Raising a lower bound with dressed operators: 6 electrons in 6 orbitals of aminoacetonitrile with its C3–N4 bond stretched to 2.65 Å

Aminoacetonitrile (C₂H₄N₂, SMILES NCC#N, with its heavy atoms numbered from the left), with its C3–N4 bond stretched from 1.14 to 2.65 Å. Its heavy atoms lie in the xy plane. Bond lengths in Å: C2–C3 1.45. We keep 6 electrons in 6 atom-centred combinations of RHF/6-31G orbitals, and freeze the other 24. They are 1 = sp(C2→C3), 2 = sp(C3→C2), 3 = p(C3), 4 = p(N4), 5 = pz(N4), 6 = pz(C3).

Let a_p and b_p remove an up and a down electron from orbital p, and E_pq = a_p†a_q + b_p†b_q. Then H = Σ h_pq E_pq + ½ Σ (pq|rs) (E_pq E_rs − δ_qr E_ps) is defined by these rounded integrals, with h_pq = h_qp and (pq|rs) = (qp|rs) = (rs|pq). Any others are set to zero. That can drop small repulsion integrals, apart from their mean field, which we add to h. With that and the rounding, this H is only a model of the active space. Energies are in millihartree.
h11 = −1787, h22 = −2092, h33 = −1866, h44 = −2164, h55 = −2190, h66 = −1877, h12 = −542, h13 = −1, h14 = 8, h23 = 18, h24 = −4, h34 = 27, h56 = 3
(11|11) = 810, (11|22) = 510, (11|33) = 371, (11|44) = 149, (11|55) = 139, (11|66) = 387, (22|22) = 820, (22|33) = 588, (22|44) = 188, (22|55) = 181, (22|66) = 608, (33|33) = 569, (33|44) = 199, (33|55) = 193, (33|66) = 526, (44|44) = 638, (44|55) = 590, (44|66) = 195, (55|55) = 674, (55|66) = 191, (66|66) = 602
(12|12) = 16, (13|13) = 2, (16|16) = 2, (23|23) = 59, (26|26) = 61, (34|34) = 2, (36|36) = 29, (45|45) = 33
(11|12) = 25, (11|13) = −2, (11|14) = −2, (11|23) = −2, (11|34) = −9, (11|56) = −3, (22|12) = 30, (22|13) = −3, (22|23) = −3, (22|34) = −18, (22|56) = −7, (33|12) = 6, (33|13) = −2, (33|23) = −3, (33|34) = −14, (33|56) = −4, (44|12) = −3, (44|24) = 2, (44|34) = −12, (44|56) = −2, (55|12) = −3, (55|24) = 2, (55|34) = −11, (55|56) = −3, (66|12) = 5, (66|13) = −2, (66|34) = −14, (66|56) = −5
(13|23) = 3, (14|23) = 2, (23|24) = −3, (25|26) = −2

E₀ is the lowest energy of this finite-basis H for 6 electrons with total spin 0. ⟨H⟩ is linear in the moments γ_pq = ⟨E_pq⟩ and Γ(pq|rs) = ⟨E_pq E_rs⟩ − δ_qr γ_ps, the spin-free one- and two-electron reduced density matrices (RDMs). As H is real, we can take the state to be real, with γ_pq = γ_qp and Γ(pq|rs) = Γ(rs|pq) = Γ(qp|sr). Minimizing ⟨H⟩ over all values of the moments that meet a chosen set of necessary conditions is a semidefinite program, and gives a lower bound (the variational 2-RDM method, or bootstrap).

Our operators are the excitations E_pq, the triplet excitations M_pq = √6 b_p†a_q, the singlet pairs S_pq = b_q a_p + b_p a_q, the triplet pairs T_pq = √6 a_q a_p, the hole pairs S† and T†, and c_p = √2 a_p and c†. The square roots only clear fractions. Averaging a state over all directions of its spin leaves γ and Γ unchanged, so we always do so, for trial states too. Then γ and Γ determine the averages of our operators' products, through ⟨a_p†a_q⟩ = γ_pq/2, ⟨a_p†b_r†b_s a_q⟩ = [2Γ(pq|rs) + Γ(ps|rq)]/6 and ⟨a_p†a_r†a_s a_q⟩ = [Γ(pq|rs) − Γ(ps|rq)]/6, and the same with a and b exchanged.

The N-representability conditions that we impose are:
- Sum rules, two for the number of electrons and one for the total spin: Σ γ_pp = 6, Σ_r Γ(pq|rr) = 5γ_pq and Σ_r Γ(pr|rq) = −γ_pq.
- The square O†O has ⟨O†O⟩ ≥ 0 for every real combination O of the operators in a chosen basis, so that their moment matrix ⟨A†B⟩ is positive semidefinite. It has a block for each type of operator, and the constant 1 counts as type E. Complete blocks give the P (S, T), Q (S†, T†) and G (E, M) conditions.

For a cubic operator O, the three-body terms cancel in the anticommutator {O†, O} = O†O + OO†, which we take as its square. So ⟨{O†, O}⟩ ≥ 0 is one more condition on the same moments (Erdahl). Cubic operators in the basis get blocks of their own, with entries ⟨{A†, B}⟩. The blocks Ec and Ma hold the products E_pq c_r (spin 1/2) and M_pq a_r (spin 3/2), and if complete they give the T2 condition. Sc and Ta hold S_pq c_r (spin 1/2) and T_pq a_r (spin 3/2), and give T1. Not all are independent, as S_pq c_r + S_qr c_p + S_rp c_q = 0.

This H is small enough to diagonalize, so we do that first. To make a trial state, we take the main kets of the exact lowest state, and optimize and round their amplitudes. This trial state, which we don't normalize, gives an upper bound. In its kets, pq creates the singlet pair a_p†b_q† + a_q†b_p†, and pp creates a_p†b_p†.
ψ = 500|12 34 55⟩ + 424|11 34 55⟩ + 415|22 34 55⟩ + 113|12 44 55⟩ + 113|22 44 55⟩ + 85|11 44 55⟩ + 83|12 44 56⟩ + 70|11 44 56⟩ + 69|22 44 56⟩ + 65|12 33 55⟩ + 59|11 33 55⟩ + 54|22 33 55⟩ + 29|14 23 55⟩ + 25|12 34 56⟩ + 23|11 34 56⟩ + 20|22 34 56⟩ − 19|34 55 66⟩ + 14|14 22 55⟩ − 13|11 24 55⟩ + 5|15 26 44⟩ − 5|33 44 55⟩ − 5|44 55 66⟩ + 4|12 44 66⟩ + 4|14 33 55⟩ − 4|33 44 56⟩ − 3|11 33 44⟩ + 3|11 36 45⟩ + 3|11 44 66⟩ − 3|12 33 44⟩ + 3|12 36 45⟩ + 3|13 44 55⟩ + 3|22 44 66⟩ + 3|23 44 55⟩ + 3|24 33 55⟩ + 2|22 36 45⟩ + |12 33 56⟩ − |12 55 66⟩
Its energy is U ≈ −8362.808, and its correlation energy, counted from the determinant of its most occupied natural orbitals, is 151. The orbitals hold 1.01, 0.99, 0.96, 1.04, 1.97 and 0.03 electrons. By the gap we mean U minus the lower bound, and by a gain or loss a rise or fall of the lower bound. We also use E₀ to judge our progress and decide when to stop.

We start with every linear and quadratic operator in the basis. The bound is then −8365.676.

The solver's cost grows with the size of the moment matrix, so here we add dressed operators: fixed combinations of up to 5 terms, each of which takes only one row. To find candidates, we take the matrix that each cubic block would have if it were complete, as 1 − θ times its value at the minimizer plus θ times its value in ψ. We search it for small submatrices with a negative eigenvalue, and round the lowest eigenvectors of the most promising. There are three ways to use each: imposing only its own square, adding it to the basis as one operator, so that it can mix with the others in its block, and adding each of its terms separately. Each way includes the one before. At each step we try each candidate as one operator, and keep the one that gains most. Afterwards we compare the three ways for the winner and a random sample of the others. Choices are made before rounding, and ties or very near ties are broken arbitrarily. Gains, losses and computed bounds follow from the rounded gaps, so a very small gain or loss shows as zero. Moments, matrix entries, weights and other diagnostics are each rounded from unrounded values, so they can disagree in the last digits, or show as zero when small. Numbers are computed in floating point unless they are called proved. Proved bounds are rounded outwards, and the windows between them come from the printed numbers, as do percentages. By the minimizer we mean the optimal moments, taken near their analytic centre if they aren't unique.

The dual solution is a certificate: it writes ⟨H⟩ as the bound plus nonnegative terms, such as weighted squares. A term's slack is its value in ψ, so the slacks add up to the gap and show where the bound, or ψ, falls short. In a tight certificate, an operator's square can therefore have a large weight only if the operator nearly annihilates ψ. A certificate's split into squares isn't unique, so squares that we quote in different places can come from different splits. If a square averages to −v at the minimizer, forcing it up to zero should raise the bound by about kv²/2, where k is its stiffness. A new operator often gains more than that, since it allows other squares too. One extra solve gives the stiffness of every square: 1/k = gᵀ(∇²Φ)⁻¹g, where g is the gradient of that average with respect to the independent moments, and Φ = −μ Σ log det is the interior-point solver's barrier, summed over the blocks and scalar inequalities, at the central path's point with μ = gap/200.

Step 1. The gap is 2.868. We try 14 candidates, and show 6.
Slack in each block or other part of the certificate, leaving out any that rounds to zero: E 1.25, M 0.50, S 0.33, S† 0.43, T 0.35, T† 0.01.
Terms with most slack, taking at most one from each block: the square of E23 + 0.79 E13 + 0.52 E14 + 0.41 E24 + … with weight 40 has 0.6; the square of M22 + 0.99 M12 + 0.41 M43 + 0.18 M11 + … with weight 56 has 0.31; the square of T12 + 0.03 T34 + … with weight 96 has 0.29.
The off-diagonal moments that lower the minimizer's energy most, relative to ψ, are Γ(23|32) = −0.542 (−0.520 in ψ; coefficient 59 in ⟨H⟩, counting every term with this moment), Γ(22|34) = 0.398 (0.368 in ψ; coefficient −36 in ⟨H⟩), Γ(26|26) = −0.033 (−0.019 in ψ; coefficient 61 in ⟨H⟩) and Γ(26|62) = −0.025 (−0.016 in ψ; coefficient 61 in ⟨H⟩).
The minimizer has Γ(23|32) = −0.542 (−0.520 in ψ; coefficient 59 in ⟨H⟩) and γ33 = 0.947 (0.957 in ψ). For A = M33a4, B = M22a4 and C = M11a4,
⟨{A†, A}⟩ = 3γ33 − 3Γ(33|33) − Γ(33|44) − 2Γ(34|43) = 0.006
⟨{A†, B}⟩ = −Γ(22|33) − 2Γ(23|32) = 0.148, ⟨{B†, B}⟩ = 3γ22 − 3Γ(22|22) − Γ(22|44) − 2Γ(24|42) = 1.583
⟨{A†, C}⟩ = −Γ(11|33) − 2Γ(13|31) = −0.150, ⟨{B†, C}⟩ = −Γ(11|22) − 2Γ(12|21) = −1.732, ⟨{C†, C}⟩ = 3γ11 − 3Γ(11|11) − Γ(11|44) − 2Γ(14|41) = 1.880
So O = A − 0.8B − 0.64C has ⟨{O†, O}⟩ = −0.029, against 0.0086 in ψ.
θ | O | ⟨{O†, O}⟩ | in ψ | k | kv²/2 | gain from its square | as one operator | as separate terms
0 | E32c1 − 0.8 E31c2 + 0.1 E41c1 | −0.025 | 0.0069 | 820 | 0.26 | 0.263 | 0.263 | 0.315
0 | M33a4 − 0.8 M22a4 − 0.6 M11a4 + 0.04 M21a3 | −0.026 | 0.016 | 140 | 0.047 | 0.074 | 0.074 | 0.280
0 | M33a4 − 0.8 M22a4 − 0.64 M11a4 | −0.029 | 0.0086 | 140 | 0.059 | 0.079 | 0.079 | 0.261
0.7 | M33a4 − 0.8 M22a4 − 0.7 M11a4 | −0.025 | 0.0017 | 140 | 0.044 | 0.065 | 0.065 | 0.261
0 | M21a2 + 0.05 M41a4 | −0.0051 | 0.0039 | 25000 | 0.33 | 0.396 | 0.396 | 0.401
0.7 | T35a6 + 0.1 T15a6 + 0.1 T45a6 | −0.0037 | 0.0014 | 2500 | 0.017 | 0.032 | 0.032 | 0.052
We keep M21a2 + 0.05 M41a4.

Step 2. The gap is 2.472. We try 17 candidates, and show 4.
The minimizer has Γ(16|26) = −0.041 (−0.022 in ψ; coefficient 0 in ⟨H⟩) and γ66 = 0.046 (0.031 in ψ). For A = S22c1, B = S11c2, C = S66c1 and D = S66c2,
⟨{A†, A}⟩ = 8 − 4γ11 − 8γ22 + 4Γ(11|22) + 4Γ(22|22) = 0.002
⟨{A†, B}⟩ = 4γ12 − 4Γ(11|12) − 4Γ(12|22) = −0.006, ⟨{B†, B}⟩ = 8 − 8γ11 − 4γ22 + 4Γ(11|11) + 4Γ(11|22) = 0.003
⟨{A†, C}⟩ = 4Γ(26|26) = −0.140, ⟨{B†, C}⟩ = −4Γ(16|26) = 0.163, ⟨{C†, C}⟩ = 8 − 4γ11 − 8γ66 + 4Γ(11|66) + 4Γ(66|66) = 3.804
⟨{A†, D}⟩ = −4Γ(16|26) = 0.163, ⟨{B†, D}⟩ = 4Γ(16|16) = −0.141, ⟨{C†, D}⟩ = −4γ12 + 4Γ(12|66) = −3.790, ⟨{D†, D}⟩ = 8 − 4γ22 − 8γ66 + 4Γ(22|66) + 4Γ(66|66) = 3.842
So O = A + 0.9B − 0.5C − 0.5D has ⟨{O†, O}⟩ = −0.033, against 0.0088 in ψ.
θ | O | ⟨{O†, O}⟩ | in ψ | k | kv²/2 | gain from its square | as one operator | as separate terms
0.7 | E26c5 − 0.8 E25c6 + 0.13 E61c5 − 0.08 E62c5 + 0.03 E65c1 | −0.0080 | 0.0024 | 150 | 0.005 | 0.020 | 0.020 | 0.030
0.7 | S11c2 + S22c1 − 0.3 S66c1 − 0.3 S66c2 | −0.027 | 0.0023 | 1700 | 0.62 | 0.401 | 0.401 | 0.460
0 | S22c1 + 0.9 S11c2 − 0.5 S66c1 − 0.5 S66c2 | −0.033 | 0.0088 | 700 | 0.38 | 0.280 | 0.280 | 0.460
0.7 | T13a4 − 0.9 T23a4 − 0.3 T45a6 | −0.0079 | 0.00035 | 92 | 0.003 | 0.001 | 0.001 | 0.002
We keep S11c2 + S22c1 − 0.3 S66c1 − 0.3 S66c2. To see why S66c1 and S66c2 go together, note that (S66c1)†|22 34 55⟩ = −(S66c2)†|12 34 55⟩. These kets have amplitudes 415 and 500 in ψ, so they cancel in the adjoint of S66c1 + 0.83 S66c2. Its square averages to 0.18 in ψ, against 3.9 for S66c1 alone.

Step 3. The gap is 2.071. We try 15 candidates, and show 5.
Terms with most slack: the square of M21a2 + 0.05 M41a4 with weight 147 has 0.6; the square of E22 + 0.52 E12 − 0.52 E21 − 0.88 + … with weight 218 has 0.24.
The minimizer has Γ(44|44) = 0.127 (0.103 in ψ). For A = M43a4, B = M11a3 and C = M31a3,
⟨{A†, A}⟩ = 3γ44 − Γ(33|44) − 2Γ(34|43) − 3Γ(44|44) = 0.0070
⟨{A†, B}⟩ = Γ(11|44) + 2Γ(14|41) = −0.131, ⟨{B†, B}⟩ = 3γ11 − 3Γ(11|11) − Γ(11|33) − 2Γ(13|31) = 1.58
⟨{A†, C}⟩ = Γ(13|44) + 2Γ(14|43) = 0.08, ⟨{B†, C}⟩ = 3γ13 − 3Γ(11|13) − 3Γ(13|33) = 0.04, ⟨{C†, C}⟩ = 3γ33 − Γ(11|33) − 2Γ(13|31) − 3Γ(33|33) = 2.65
So O = A + 0.1B − 0.03C has ⟨{O†, O}⟩ = −0.0061, against 0.0042 in ψ.
θ | O | ⟨{O†, O}⟩ | in ψ | k | kv²/2 | gain from its square | as one operator | as separate terms
0 | E32c1 − 0.8 E31c2 | −0.016 | 0.0070 | 600 | 0.077 | 0.082 | 0.082 | 0.082
0 | M43a4 + 0.1 M11a3 − 0.03 M31a3 | −0.0061 | 0.0042 | 570 | 0.011 | 0.035 | 0.043 | 0.148
0 | S14c2 − 0.8 S24c1 | −0.014 | 0.0076 | 580 | 0.057 | 0.074 | 0.079 | 0.083
0.7 | S14c2 − 0.8 S24c1 + 0.06 S23c4 + 0.03 S14c3 + 0.02 S11c3 | −0.021 | 0.0035 | 660 | 0.15 | 0.178 | 0.178 | 0.249
0.7 | S14c2 − 0.83 S24c1 + 0.06 S23c4 | −0.019 | 0.0042 | 610 | 0.11 | 0.137 | 0.138 | 0.194
We keep S14c2 − 0.8 S24c1 + 0.06 S23c4 + 0.03 S14c3 + 0.02 S11c3. Note that S14c2|12 34 55⟩ = S24c1|12 34 55⟩ and S14c2|14 23 55⟩ = −2 S24c1|12 34 55⟩. In ψ, |12 34 55⟩ and |14 23 55⟩ have amplitudes 500 and 29, so they cancel in S14c2 − 0.88 S24c1. Its square averages to 0.0076 in ψ, against 0.48 for S14c2 alone.

Step 4. The gap is 1.893. We try 15 candidates, and show 5.
Off the diagonal, the energy is lowered most by Γ(26|62) = −0.031 (−0.016 in ψ; coefficient 61 in ⟨H⟩), Γ(22|34) = 0.389 (0.368 in ψ; coefficient −36 in ⟨H⟩), Γ(26|26) = −0.029 (−0.019 in ψ; coefficient 61 in ⟨H⟩) and γ23 = −0.029 (−0.016 in ψ; coefficient 36 in ⟨H⟩).
The minimizer has Γ(22|33) = 0.928 (0.947 in ψ) and Γ(11|33) = 0.953 (0.965 in ψ). For A = S23c1 and B = S13c2,
⟨{A†, A}⟩ = 4 − 2γ11 − 2γ22 − 2γ33 + Γ(11|22) + Γ(11|33) + 2Γ(22|33) + 2Γ(23|32) = 0.452
⟨{A†, B}⟩ = −2 + γ11 + γ22 + γ33 − Γ(11|33) + Γ(12|21) − Γ(13|31) − Γ(22|33) − Γ(23|32) = 0.570, ⟨{B†, B}⟩ = 4 − 2γ11 − 2γ22 − 2γ33 + Γ(11|22) + 2Γ(11|33) + 2Γ(13|31) + Γ(22|33) = 0.696
So O = A − 0.8B has ⟨{O†, O}⟩ = −0.015, against 0.0047 in ψ.
θ | O | ⟨{O†, O}⟩ | in ψ | k | kv²/2 | gain from its square | as one operator | as separate terms
0.7 | E32c1 − 0.8 E31c2 + 0.04 E41c1 − 0.03 E32c3 + 0.03 E33c1 | −0.026 | 0.0042 | 690 | 0.23 | 0.230 | 0.230 | 0.231
0.7 | M22a4 − M33a4 + 0.85 M11a4 − 0.03 M21a3 | −0.037 | 0.0032 | 110 | 0.075 | 0.066 | 0.067 | 0.408
0 | M12a4 + M21a4 − 0.1 M11a3 − 0.05 M12a3 | −0.015 | 0.0085 | 2200 | 0.25 | 0.241 | 0.251 | 0.453
0 | S23c1 − 0.8 S13c2 | −0.015 | 0.0047 | 620 | 0.070 | 0.077 | 0.087 | 0.093
0.7 | S23c1 − 0.8 S13c2 + 0.02 S22c4 | −0.015 | 0.0036 | 610 | 0.069 | 0.087 | 0.097 | 0.109
We keep M12a4 + M21a4 − 0.1 M11a3 − 0.05 M12a3. Note that M21a4|11 34 55⟩ = −M12a4|22 34 55⟩. These kets have amplitudes 424 and 415 in ψ, so they cancel in M21a4 + M12a4. Its square averages to 0.004 in ψ, against 1.3 for M21a4 alone.

Step 5. The gap is 1.642. We try 16 candidates, and show 5.
Slack by part: E 0.43, M 0.12, S 0.16, S† 0.15, T 0.10, Ma 0.55, Sc 0.13.
The minimizer has Γ(11|44) = 1.062 (1.046 in ψ) and γ22 = 0.989 (0.994 in ψ). For A = M22a4 and B = M11a4,
⟨{A†, A}⟩ = 3γ22 − 3Γ(22|22) − Γ(22|44) − 2Γ(24|42) = 1.6077
⟨{A†, B}⟩ = −Γ(11|22) − 2Γ(12|21) = −1.7140, ⟨{B†, B}⟩ = 3γ11 − 3Γ(11|11) − Γ(11|44) − 2Γ(14|41) = 1.8208
So O = A + 0.94B has ⟨{O†, O}⟩ = −0.0058, against 0.00078 in ψ.
θ | O | ⟨{O†, O}⟩ | in ψ | k | kv²/2 | gain from its square | as one operator | as separate terms
0 | M33a4 − 0.8 M22a4 − 0.7 M11a4 − 0.6 M12a4 − 0.6 M21a4 | −0.034 | 0.0020 | 63 | 0.036 | 0.017 | 0.056 | 0.268
0 | M22a4 + 0.94 M11a4 | −0.0058 | 0.00078 | 5900 | 0.10 | 0.128 | 0.130 | 0.144
0 | M41a2 + 0.04 M21a3 | −0.0041 | 0.0031 | 8000 | 0.067 | 0.057 | 0.059 | 0.094
0.7 | S23c1 − 0.85 S13c2 − 0.4 S11c3 + 0.4 S22c3 | −0.024 | 0.0040 | 180 | 0.052 | 0.020 | 0.026 | 0.057
0.7 | S23c1 − 0.83 S13c2 + 0.02 S22c4 | −0.014 | 0.0030 | 350 | 0.034 | 0.033 | 0.036 | 0.046
We keep M22a4 + 0.94 M11a4. Note that M22a4|12 34 55⟩ = −M11a4|12 34 55⟩ and M22a4|14 23 55⟩ = M11a4|12 34 55⟩. In ψ, |12 34 55⟩ and |14 23 55⟩ have amplitudes 500 and 29, so they cancel in M22a4 + 0.94 M11a4. Its square averages to 0.001 in ψ, against 1.6 for M22a4 alone.

Step 6. The gap is 1.512. We try 16 candidates, and show 6.
Terms with most slack: the square of E22 + 0.99 E11 + 0.77 E33 − 2.71 + … with weight 391 has 0.21; the square of M22 + 0.94 M12 − 0.79 M21 − 0.49 M11 + … with weight 41 has 0.18; the square of S12† + 0.62 S11† + 0.54 S22† + 0.08 S44† + … with weight 119 has 0.17.
The minimizer has Γ(14|41) = −0.584 (−0.569 in ψ; coefficient 0 in ⟨H⟩) and Γ(23|42) = −0.198 (−0.186 in ψ; coefficient −6 in ⟨H⟩). For A = E41c2, B = E42c1, C = E32c1 and D = E31c2,
⟨{A†, A}⟩ = 2γ44 + Γ(11|22) + 2Γ(14|41) − Γ(22|44) = 0.469
⟨{A†, B}⟩ = −γ44 + Γ(12|21) − Γ(14|41) − Γ(24|42) = 0.572, ⟨{B†, B}⟩ = 2γ44 + Γ(11|22) − Γ(11|44) + 2Γ(24|42) = 0.672
⟨{A†, C}⟩ = −γ34 − Γ(13|41) − Γ(23|42) = 0.001, ⟨{B†, C}⟩ = 2γ34 − Γ(11|34) + 2Γ(23|42) = −0.010, ⟨{C†, C}⟩ = 2γ33 + Γ(11|22) − Γ(11|33) + 2Γ(23|32) = 0.471
⟨{A†, D}⟩ = 2γ34 + 2Γ(13|41) − Γ(22|34) = 0.005, ⟨{B†, D}⟩ = −γ34 − Γ(13|41) − Γ(23|42) = 0.001, ⟨{C†, D}⟩ = −γ33 + Γ(12|21) − Γ(13|31) − Γ(23|32) = 0.571, ⟨{D†, D}⟩ = 2γ33 + Γ(11|22) + 2Γ(13|31) − Γ(22|33) = 0.675
So O = A − 0.8B − 0.7C + 0.6D has ⟨{O†, O}⟩ = −0.030, against 0.012 in ψ.
θ | O | ⟨{O†, O}⟩ | in ψ | k | kv²/2 | gain from its square | as one operator | as separate terms
0 | E41c2 − 0.8 E42c1 − 0.7 E32c1 + 0.6 E31c2 | −0.030 | 0.012 | 240 | 0.11 | 0.079 | 0.079 | 0.138
0 | E41c2 − 0.8 E42c1 | −0.016 | 0.0082 | 1300 | 0.17 | 0.111 | 0.111 | 0.136
0.7 | E41c2 − 0.83 E42c1 − 0.02 E43c1 − 0.02 E43c2 | −0.020 | 0.0041 | 1400 | 0.28 | 0.185 | 0.185 | 0.202
0 | S44c6 − 0.22 S34c5 + 0.12 S34c6 | −0.0072 | 0.010 | 400 | 0.010 | 0.022 | 0.022 | 0.022
0.7 | S22c5 − 0.95 S11c5 + 0.4 S26c1 − 0.2 S11c6 + 0.05 S13c5 | −0.025 | 0.0019 | 1300 | 0.41 | 0.300 | 0.300 | 0.318
0 | S11c5 − S22c5 − 0.1 S13c5 | −0.011 | 0.0074 | 1400 | 0.085 | 0.073 | 0.073 | 0.134
We keep S22c5 − 0.95 S11c5 + 0.4 S26c1 − 0.2 S11c6 + 0.05 S13c5. Note that (S26c1)†|12 34 55⟩ = 0.5 (S11c6)†|22 34 55⟩. These kets have amplitudes 500 and 415 in ψ, so they cancel in the adjoint of S26c1 − 0.6 S11c6. Its square averages to 0.036 in ψ, against 0.57 for S26c1 alone.

Step 7. The gap is 1.212. We try 16 candidates, and show 6.
Off the diagonal, the energy is lowered most by Γ(26|62) = −0.030 (−0.016 in ψ; coefficient 61 in ⟨H⟩), Γ(22|34) = 0.388 (0.368 in ψ; coefficient −36 in ⟨H⟩) and Γ(26|26) = −0.028 (−0.019 in ψ; coefficient 61 in ⟨H⟩).
The minimizer has γ33 = 0.943 (0.957 in ψ). For A = E32c1, B = E31c2 and C = E44c1,
⟨{A†, A}⟩ = 2γ33 + Γ(11|22) − Γ(11|33) + 2Γ(23|32) = 0.482
⟨{A†, B}⟩ = −γ33 + Γ(12|21) − Γ(13|31) − Γ(23|32) = 0.5709, ⟨{B†, B}⟩ = 2γ33 + Γ(11|22) + 2Γ(13|31) − Γ(22|33) = 0.664
⟨{A†, C}⟩ = 2Γ(23|44) = −0.04, ⟨{B†, C}⟩ = −Γ(23|44) = 0.02, ⟨{C†, C}⟩ = 2γ44 + 2Γ(44|44) = 2.38
So O = A − 0.9B + 0.02C has ⟨{O†, O}⟩ = −0.0091, against 0.0074 in ψ.
θ | O | ⟨{O†, O}⟩ | in ψ | k | kv²/2 | gain from its square | as one operator | as separate terms
0 | E32c1 − 0.9 E31c2 + 0.02 E44c1 | −0.0091 | 0.0074 | 360 | 0.015 | 0.012 | 0.012 | 0.016
0.7 | M22a4 + 0.9 M11a4 − 0.8 M33a4 − 0.6 M13a4 − 0.03 M21a3 | −0.018 | 0.0021 | 150 | 0.024 | 0.021 | 0.045 | 0.080
0.7 | M22a4 + 0.93 M11a4 − 0.8 M13a4 | −0.010 | 0.0015 | 540 | 0.027 | 0.024 | 0.032 | 0.048
0 | S23c1 − 0.9 S13c2 + 0.6 S14c2 − 0.5 S24c1 | −0.018 | 0.0081 | 110 | 0.018 | 0.016 | 0.019 | 0.078
0.7 | S23c1 − 0.85 S13c2 + 0.5 S14c2 − 0.4 S24c1 + 0.03 S14c3 | −0.018 | 0.0050 | 150 | 0.024 | 0.018 | 0.020 | 0.086
0.7 | S23c1 − 0.85 S13c2 + 0.4 S14c2 − 0.35 S24c1 | −0.015 | 0.0051 | 180 | 0.020 | 0.016 | 0.020 | 0.078
We keep M22a4 + 0.9 M11a4 − 0.8 M33a4 − 0.6 M13a4 − 0.03 M21a3.

Step 8. The gap is 1.167. We try 13 candidates, and show 5.
Slack by part: E 0.39, M 0.20, S 0.09, S† 0.14, T 0.02, T† 0.01, Ma 0.10, Sc 0.22.
The minimizer has Γ(16|26) = −0.031 (−0.022 in ψ; coefficient 0 in ⟨H⟩) and γ66 = 0.046 (0.031 in ψ). For A = S11c2, B = S66c1 and C = S66c2,
⟨{A†, A}⟩ = 8 − 8γ11 − 4γ22 + 4Γ(11|11) + 4Γ(11|22) = 0.0031
⟨{A†, B}⟩ = −4Γ(16|26) = 0.1230, ⟨{B†, B}⟩ = 8 − 4γ11 − 8γ66 + 4Γ(11|66) + 4Γ(66|66) = 3.811
⟨{A†, C}⟩ = 4Γ(16|16) = −0.108, ⟨{B†, C}⟩ = −4γ12 + 4Γ(12|66) = −3.791, ⟨{C†, C}⟩ = 8 − 4γ22 − 8γ66 + 4Γ(22|66) + 4Γ(66|66) = 3.84
So O = A − 0.2B − 0.18C has ⟨{O†, O}⟩ = −0.0033, against 0.0018 in ψ.
θ | O | ⟨{O†, O}⟩ | in ψ | k | kv²/2 | gain from its square | as one operator | as separate terms
0 | S33c4 − 0.7 S44c3 − 0.02 S66c3 | −0.0036 | 0.0036 | 120 | 0.001 | 0.002 | 0.004 | 0.014
0.7 | S33c4 − 0.7 S44c3 + 0.03 S13c4 − 0.03 S23c4 | −0.0035 | 0.00063 | 120 | 0.001 | 0.002 | 0.004 | 0.032
0 | S11c2 − 0.2 S66c1 − 0.18 S66c2 | −0.0033 | 0.0018 | 12000 | 0.065 | 0.048 | 0.061 | 0.074
0 | T35a6 − 0.7 T25a6 + 0.4 T23a4 + 0.3 T45a6 | −0.0046 | 0.0017 | 210 | 0.002 | 0.004 | 0.004 | 0.005
0.7 | T25a6 − 0.8 T35a6 − 0.6 T23a4 | −0.0042 | 0.00093 | 110 | 0.001 | 0.002 | 0.002 | 0.003
We keep S11c2 − 0.2 S66c1 − 0.18 S66c2.

Step 9. The gap is 1.106. We try 14 candidates, and show 5.
Terms with most slack: the square of E22 + 0.97 E11 + 0.83 E33 − 2.79 + … with weight 393 has 0.18; the square of S14c2 − 0.8 S24c1 + 0.15 S11c2 + 0.06 S23c4 + … with weight 40 has 0.14.
The minimizer has Γ(22|34) = 0.385 (0.368 in ψ; coefficient −36 in ⟨H⟩) and γ44 = 1.057 (1.043 in ψ). For A = S14c2, B = S23c1, C = S24c1 and D = S13c2,
⟨{A†, A}⟩ = 4 − 2γ11 − 2γ22 − 2γ44 + Γ(11|22) + 2Γ(11|44) + 2Γ(14|41) + Γ(22|44) = 0.4914
⟨{A†, B}⟩ = γ34 − Γ(11|34) − Γ(13|41) − Γ(22|34) − Γ(23|42) = −0.0022, ⟨{B†, B}⟩ = 4 − 2γ11 − 2γ22 − 2γ33 + Γ(11|22) + Γ(11|33) + 2Γ(22|33) + 2Γ(23|32) = 0.4911
⟨{A†, C}⟩ = −2 + γ11 + γ22 + γ44 − Γ(11|44) + Γ(12|21) − Γ(14|41) − Γ(22|44) − Γ(24|42) = 0.5676, ⟨{B†, C}⟩ = −2γ34 + Γ(11|34) + 2Γ(22|34) + 2Γ(23|42) = −0.0031, ⟨{C†, C}⟩ = 4 − 2γ11 − 2γ22 − 2γ44 + Γ(11|22) + Γ(11|44) + 2Γ(22|44) + 2Γ(24|42) = 0.6606
⟨{A†, D}⟩ = −2γ34 + 2Γ(11|34) + 2Γ(13|41) + Γ(22|34) = 0.0093, ⟨{B†, D}⟩ = −2 + γ11 + γ22 + γ33 − Γ(11|33) + Γ(12|21) − Γ(13|31) − Γ(22|33) − Γ(23|32) = 0.5673, ⟨{C†, D}⟩ = γ34 − Γ(11|34) − Γ(13|41) − Γ(22|34) − Γ(23|42) = −0.0022, ⟨{D†, D}⟩ = 4 − 2γ11 − 2γ22 − 2γ33 + Γ(11|22) + 2Γ(11|33) + 2Γ(13|31) + Γ(22|33) = 0.6630
So O = A + 0.9B − 0.9C − 0.8D has ⟨{O†, O}⟩ = −0.0070, against 0.014 in ψ.
θ | O | ⟨{O†, O}⟩ | in ψ | k | kv²/2 | gain from its square | as one operator | as separate terms
0 | S14c2 + 0.9 S23c1 − 0.9 S24c1 − 0.8 S13c2 | −0.0070 | 0.014 | 58 | 0.001 | 0.002 | 0.019 | 0.130
0 | S11c6 − 0.95 S22c6 + 0.3 S22c5 − 0.24 S12c5 | −0.0089 | 0.0031 | 950 | 0.038 | 0.038 | 0.045 | 0.106
0 | T12a4 + T13a4 − 0.5 T15a6 − 0.3 T23a4 | −0.0045 | 0.0014 | 87 | 0.001 | 0.002 | 0.002 | 0.002
0 | T12a4 + 0.7 T13a4 | −0.0017 | 0.0014 | 340 | <0.001 | 0.001 | 0.001 | 0.001
0.7 | T13a4 + 0.6 T12a4 − 0.6 T15a6 − 0.4 T23a4 | −0.0030 | 0.00056 | 110 | <0.001 | 0.001 | 0.001 | 0.002
We keep S11c6 − 0.95 S22c6 + 0.3 S22c5 − 0.24 S12c5.

Step 10. The gap is 1.061. We try 14 candidates, and show 6.
The minimizer has Γ(56|65) = 0.040 (0.029 in ψ; coefficient 0 in ⟨H⟩) and Γ(26|62) = −0.028 (−0.016 in ψ; coefficient 61 in ⟨H⟩). For A = M65a6, B = M22a5, C = M11a5 and D = M21a5,
⟨{A†, A}⟩ = 3γ66 − Γ(55|66) − 2Γ(56|65) − 3Γ(66|66) = −0.0024
⟨{A†, B}⟩ = Γ(22|66) + 2Γ(26|62) = −0.0146, ⟨{B†, B}⟩ = 3γ22 − 3Γ(22|22) − Γ(22|55) − 2Γ(25|52) = 1.703
⟨{A†, C}⟩ = Γ(11|66) + 2Γ(16|61) = 0.0108, ⟨{B†, C}⟩ = −Γ(11|22) − 2Γ(12|21) = −1.713, ⟨{C†, C}⟩ = 3γ11 − 3Γ(11|11) − Γ(11|55) − 2Γ(15|51) = 1.730
⟨{A†, D}⟩ = Γ(12|66) + 2Γ(16|62) = 0.000, ⟨{B†, D}⟩ = −3Γ(12|22) + Γ(12|55) − Γ(15|52) = 1.425, ⟨{C†, D}⟩ = 3γ12 − 3Γ(11|12) − 2Γ(12|55) − Γ(15|52) = −1.426, ⟨{D†, D}⟩ = 3γ22 − 2Γ(11|22) + Γ(11|55) − Γ(12|21) − Γ(15|51) − 2Γ(22|55) − Γ(25|52) = 1.29
So O = A + 0.4B + 0.3C − 0.1D has ⟨{O†, O}⟩ = −0.0061, against 0.0026 in ψ.
θ | O | ⟨{O†, O}⟩ | in ψ | k | kv²/2 | gain from its square | as one operator | as separate terms
0 | M65a6 + 0.4 M22a5 + 0.3 M11a5 − 0.1 M21a5 | −0.0061 | 0.0026 | 440 | 0.008 | 0.017 | 0.017 | 0.019
0 | M41a2 + 0.9 M31a2 − 0.7 M12a3 − 0.63 M21a3 − 0.03 M42a4 | −0.016 | 0.0090 | 40 | 0.005 | 0.002 | 0.005 | 0.038
0.7 | M65a6 − 0.1 M34a6 + 0.06 M34a5 − 0.02 M33a6 | −0.0037 | 0.00020 | 820 | 0.006 | 0.014 | 0.014 | 0.017
0.7 | M65a6 − 0.01 M33a6 | −0.0030 | 0.00032 | 840 | 0.004 | 0.011 | 0.011 | 0.012
0 | S44c3 − 0.8 S33c4 + 0.65 S11c4 − 0.6 S22c4 − 0.1 S14c3 | −0.016 | 0.0076 | 20 | 0.003 | 0.001 | 0.019 | 0.041
0.7 | S44c3 − 0.5 S33c4 + 0.37 S11c4 − 0.36 S22c4 | −0.0081 | 0.0017 | 42 | 0.001 | 0.001 | 0.008 | 0.028
We keep S44c3 − 0.8 S33c4 + 0.65 S11c4 − 0.6 S22c4 − 0.1 S14c3.

Step 11. The gap is 1.042. We try 14 candidates, and show 5.
The minimizer has Γ(56|65) = 0.041 (0.029 in ψ; coefficient 0 in ⟨H⟩) and Γ(26|62) = −0.028 (−0.016 in ψ; coefficient 61 in ⟨H⟩). For A = M65a6, B = M22a5, C = M11a5 and D = M21a5,
⟨{A†, A}⟩ = 3γ66 − Γ(55|66) − 2Γ(56|65) − 3Γ(66|66) = −0.0024
⟨{A†, B}⟩ = Γ(22|66) + 2Γ(26|62) = −0.0144, ⟨{B†, B}⟩ = 3γ22 − 3Γ(22|22) − Γ(22|55) − 2Γ(25|52) = 1.703
⟨{A†, C}⟩ = Γ(11|66) + 2Γ(16|61) = 0.0105, ⟨{B†, C}⟩ = −Γ(11|22) − 2Γ(12|21) = −1.713, ⟨{C†, C}⟩ = 3γ11 − 3Γ(11|11) − Γ(11|55) − 2Γ(15|51) = 1.730
⟨{A†, D}⟩ = Γ(12|66) + 2Γ(16|62) = 0, ⟨{B†, D}⟩ = −3Γ(12|22) + Γ(12|55) − Γ(15|52) = 1.426, ⟨{C†, D}⟩ = 3γ12 − 3Γ(11|12) − 2Γ(12|55) − Γ(15|52) = −1.426, ⟨{D†, D}⟩ = 3γ22 − 2Γ(11|22) + Γ(11|55) − Γ(12|21) − Γ(15|51) − 2Γ(22|55) − Γ(25|52) = 1.29
So O = A + 0.4B + 0.3C − 0.1D has ⟨{O†, O}⟩ = −0.0062, against 0.0026 in ψ.
θ | O | ⟨{O†, O}⟩ | in ψ | k | kv²/2 | gain from its square | as one operator | as separate terms
0 | M65a6 + 0.4 M22a5 + 0.3 M11a5 − 0.1 M21a5 | −0.0062 | 0.0026 | 430 | 0.008 | 0.015 | 0.015 | 0.017
0.7 | M65a6 − 0.1 M34a6 + 0.06 M34a5 − 0.02 M33a6 | −0.0037 | 0.00020 | 790 | 0.005 | 0.014 | 0.014 | 0.016
0 | M41a2 + 0.7 M12a3 + 0.7 M21a3 + 0.5 M31a2 − 0.05 M22a4 | −0.0090 | 0.0054 | 55 | 0.002 | 0.002 | 0.006 | 0.024
0 | S44c3 + 0.8 S22c4 − 0.79 S11c4 + 0.1 S23c1 | −0.0078 | 0.0065 | 21 | 0.001 | 0.001 | 0.009 | 0.026
0.7 | T25a6 + 0.9 T15a6 − 0.3 T23a4 | −0.0072 | 0.00017 | 100 | 0.003 | 0.004 | 0.004 | 0.005
We keep M65a6 + 0.4 M22a5 + 0.3 M11a5 − 0.1 M21a5.

With 11 dressed operators, the bound is −8363.835 and the gap is 1.027. We stop here to keep the program small. The operators' squares alone would leave a gap of 1.110, and their separate terms (35 operators) would leave 0.743.
For comparison, a greedy search with up to 11 plain operators picks these, with the gap after each: M21a2 and M41a4 → 2.467; M11a2 → 2.300; M51a5 → 2.146; M43a4 → 2.024; S22c1, S66c1 and S66c2 → 1.704; S13c2 and S22c3 → 1.543; S33c2 → 1.424.

Completing every cubic block would leave a gap of 0.065.

The sum-of-squares certificate for the conditions that we chose, rounded to rational numbers and verified in exact arithmetic, proves E₀ ≥ −8363.835. These are some of its main squares:
weight | operator | slack
547 | E22 + 0.69 E33 + 0.67 E66 − 2.26 + … | 0.15
210 | E11 + 0.45 E33 − 0.44 E12 − 1.44 + … | 0.12
129 | S12† + 0.61 S11† + 0.55 S22† + 0.06 S33† + … | 0.08
70 | S12 − 0.72 S11 − 0.46 S22 − 0.43 S66 + … | 0.01
34 | M12 − 0.8 M11 − 0.63 M21 + 0.61 M22 + … | 0.06
13 | M21 + 0.97 M56 + 0.55 M11 − 0.33 M22 + … | 0.04
The operator E11 − E12 takes an electron from the antibonding combination of sp(C2→C3) and sp(C3→C2), φ1 − φ2 (where φ_p is orbital p), which holds only 0.013 electrons. So its square averages to only 0.033 in ψ, against 1.4 for E11 alone.

With the trial state, we have proved −8363.835 ≤ E₀ ≤ −8362.807, a window of 1.028, or 0.68% of ψ's correlation energy. Our earlier diagonalization gave E₀ ≈ −8362.864, so the lower bound is off by 0.971 and the upper by 0.057.